Exactly solvable pieces for the mixed-spin (2, 1) Heisenberg model on the triangle-decorated kagome lattice, J = (1, 1)

Spins 2 (A sites) and 1 (B sites) sit on the infinite kagome lattice with an extra site joined to both ends of every bond. Its 2D cell has nine sites (A1 to A3, B1 to B6), and A2(0,1) is A2 shifted by (0,1) cells. Each cell's 18 bonds form two symmetry classes:
class 1, J₁ = 1: A1–A2, A1–A2(0,1), A1–A3, A1–A3(−1,1), A2–A3, A2–A3(−1,0) (original bonds, making a connected net)
class 2, J₂ = 1: A1–B1, A1–B3, A1–B4(−1,1), A1–B5, A2–B1(0,−1), A2–B2, A2–B3, A2–B6(−1,0), A3–B2, A3–B4, A3–B5, A3–B6 (making a connected net)
H = Σ J Sᵢ·Sⱼ counts each bond once, with ħ = 1. Bound the ground-state energy per site, e.

Decimal bounds are rounded outwards (lower ones down, upper ones up). Gaps and percentages come from the printed numbers.

Let cₖ be the mean of ⟨S·S⟩ over class k. The classes have 2/3 and 4/3 bonds per site, so e = (2/3)c₁ + (4/3)c₂. An operator inequality on a small piece, averaged over its symmetry copies, constrains c₁ and c₂ in any state. Minimizing e under such constraints gives a lower bound. A piece's sites are numbered as listed, and a sum of spins shares its letter with its quantum number.

Single bonds allow −6 ≤ c₁ ≤ 4 for spins 2 and 2 and −3 ≤ c₂ ≤ 2 for spins 1 and 2, so e ≥ −8, with the optimum c = (−6, −3).

Stars.
(a) On the two-arm star {B1, A1, A2(0,1)}, K = S₂+S₃ and T = S₁+K give S₁·K = (1/2)T(T+1) − (1/2)K(K+1) − 1, with minimum −5 at (K, T) = (4, 3) (next −4 at (3, 2), then −3 at (2, 1)). Its two bonds of class 2 give 2c₂ ≥ −5, which the last optimum's −6 violates.
(b) On the eight-arm star {A1, B1, B3, B5, B4(−1,1), A2, A3, A2(0,1), A3(−1,1)}, K = S₂+…+S₉ and T = S₁+K give S₁·K = (1/2)T(T+1) − (1/2)K(K+1) − 3, with minimum −26 at (K, T) = (12, 10) (next −24 at (11, 9), then −22 at (10, 8)). Its bonds 1–6, 1–7, 1–8, 1–9 (class 1) and 1–2, 1–3, 1–4, 1–5 (class 2) give 4c₁ + 4c₂ ≥ −26, which the last optimum's −36 violates.
By (a) and (b), e = (1/3)(2c₂) + (1/6)(4c₁ + 4c₂) ≥ −5/3 − 13/3 = −6, now at c = (−4, −5/2).

Simplices.
(c) On the triangle {B3, A1, A2}, T = S₁+S₂+S₃ gives S₁·S₂ + S₁·S₃ + S₂·S₃ = (1/2)T(T+1) − 7, with minimum −7 at T = 0 (next −6 at 1, then −4 at 2). Its bonds 2–3 (class 1) and 1–2, 1–3 (class 2) give c₁ + 2c₂ ≥ −7, which the last optimum's −9 violates.
By (c), e = (2/3)(c₁ + 2c₂) ≥ −14/3, now at c = (−3, −2).

Complete multipartite pieces.
(d) On the square {B3, A3, A1, A2} (opposite corners first), K = S₁+S₂, L = S₃+S₄ and T = K+L give K·L = (1/2)T(T+1) − (1/2)L(L+1) − (1/2)K(K+1), with minimum −15 at (K, L, T) = (3, 4, 1) (next −13 at (3, 4, 2)). Its bonds 2–3, 2–4 (class 1) and 1–3, 1–4 (class 2) give 2c₁ + 2c₂ ≥ −15, which the last optimum's −10 satisfies.
They gain nothing, as c = (−3, −2) still satisfies the one inequality kept for these pieces.

Pieces with weighted inner bonds.
(e) On the four-triangle windmill {A1, B1, A2(0,1), B3, A2, B5, A3, B4(−1,1), A3(−1,1)}, K = S₂+S₃, L = S₄+S₅, M = S₆+S₇, N = S₈+S₉, P = K+L+M+N and T = S₁+P give S₁·P + S₈·S₉ + S₆·S₇ + S₄·S₅ + S₂·S₃ = (1/2)T(T+1) − (1/2)P(P+1) + (1/2)N(N+1) + (1/2)M(M+1) + (1/2)L(L+1) + (1/2)K(K+1) − 19, with minimum −22 at (K, L, M, N, P, T) = (1, 1, 1, 1, 4, 2), (1, 1, 1, 2, 5, 3), (1, 1, 2, 2, 6, 4), (1, 2, 2, 2, 7, 5) and (2, 2, 2, 2, 8, 6) (next −21), up to swapping like groups of sites. Its four class-1 and eight class-2 bonds give 4c₁ + 8c₂ ≥ −22, which the last optimum's −28 violates.
By (e), e = (1/6)(4c₁ + 8c₂) ≥ −11/3, now at c = (−21/8, −23/16).

Trial states give upper bounds.
Point the spins in a plane, with A1 at 0°, A2 at 120°, A3 at 240°, B1 at 240°, B2 at 0°, B3 at 240°, B4 at 120°, B5 at 120°, B6 at 0° in every cell. Then c₁ = 4cos 120° and c₂ = 2cos 120°, so e ≤ −8/3 < −2.6666.
Put A3, B1 and B3 down and A1, A2, B2, B4, B5 and B6 up in every cell. Then 4 of 6 and 8 of 12 bonds are antiparallel, so c = (−4/3, −2/3) and e ≤ −16/9 < −1.7777.
On each antiparallel bond, with i up and j down, now apply exp(−2iθ SˣᵢSʸⱼ), and write s = sin θ, u = cos θ. These gates commute, and a partner of spin S shortens a site's mean spin by u^(2S). Summing 2S over a site's partners gives m = 12 (A1, A2), 24 (A3), 8 (B1, B3) and 4 (B2, B4, B5, B6). With g = uᵐ⁻¹, a gated bond's ⟨S·S⟩ is multiplied by gᵢgⱼ + s(gᵢ + gⱼ), and any other's by u^(2S) for each partner that its ends don't share:
  c₁ = (4/3)u¹² − (8/3)u³⁴ − (8/3)su¹¹ − (8/3)su²³
  c₂ = (2/3)u⁸ − (2/3)u¹⁸ − (2/3)u²⁶ − (2/3)su³ − (2/3)su⁷ − (2/3)su¹¹ − (2/3)su²³
At s = 0.08, c ≈ (−1.5121, −0.7987) and e ≤ −2.0730.
Or isolate the tailed triangle {A1, B1, B3, A2} and the four-arm star {A3, B2, B4, B5, B6}, repeated in every cell. Rotation-averaged ground states make all other bonds vanish. On {A1, B1, B3, A2}, K = S₃+S₄, L = S₂+K and T = S₁+L give S₁·L + S₃·S₄ = (1/2)T(T+1) − (1/2)L(L+1) + (1/2)K(K+1) − 7, with minimum −9 at (K, L, T) = (1, 2, 0) and (2, 3, 1). On {A3, B2, B4, B5, B6}, K = S₂+S₃+S₄+S₅ and T = S₁+K give S₁·K = (1/2)T(T+1) − (1/2)K(K+1) − 3, with minimum −10 at (K, T) = (4, 2). So e ≤ (−9 − 10)/9 = −19/9 < −2.1111.

Each row keeps the pieces above it, except in the last column. Gaps run from the exact fractions above to the −8/3 of the coplanar state, relative to its magnitude.
pieces added | inequalities kept for these pieces (the strongest for each left side) | e ≥ | gap | e ≥ from these and single bonds
single bonds | 4 | −8.0000 | 200% | −8.0000
stars | 7 | −6.0000 | 125% | −6.0000
simplices | 2 | −4.6667 | 75% | −4.6667
complete multipartite pieces | 1 | −4.6667 | 75% | −7.0000
pieces with weighted inner bonds | 61 | −3.6667 | 38% | −3.6667
The last column also rests on:
  for complete multipartite pieces, e = (2/3)c₂ + (1/3)(2c₁ + 2c₂) ≥ −2 − 5 = −7
Of the inequalities kept in all rows together, 66 aren't printed above, as no bound in the table needs them.

So −3.6667 ≤ e ≤ −2.6666. With e ≤ −8/3, the inequalities above force c₁ ≤ 1.000; −2.500 ≤ c₂ ≤ 1.000.

Varying J₂ alone also uses:
  c₁ + 6c₂ ≥ −12, from weights 3 (1–2, 1–3) and 1 (2–3) on the triangle {B1, A1, A2(0,1)}
  16c₁ ≥ −42, from weights 3 (1–2, 1–3, 1–4, 1–5) and 2 (2–3, 4–5) on the bow tie {A1, A2, A3, A2(0,1), A3(−1,1)}
The bound is then a broken line:
J₂ | optimal c | e ≥
0 to 1 | (−21/8, −23/16) | −7/4 − (23/12)J₂
1 to 2 | (−9/4, −13/8) | −3/2 − (13/6)J₂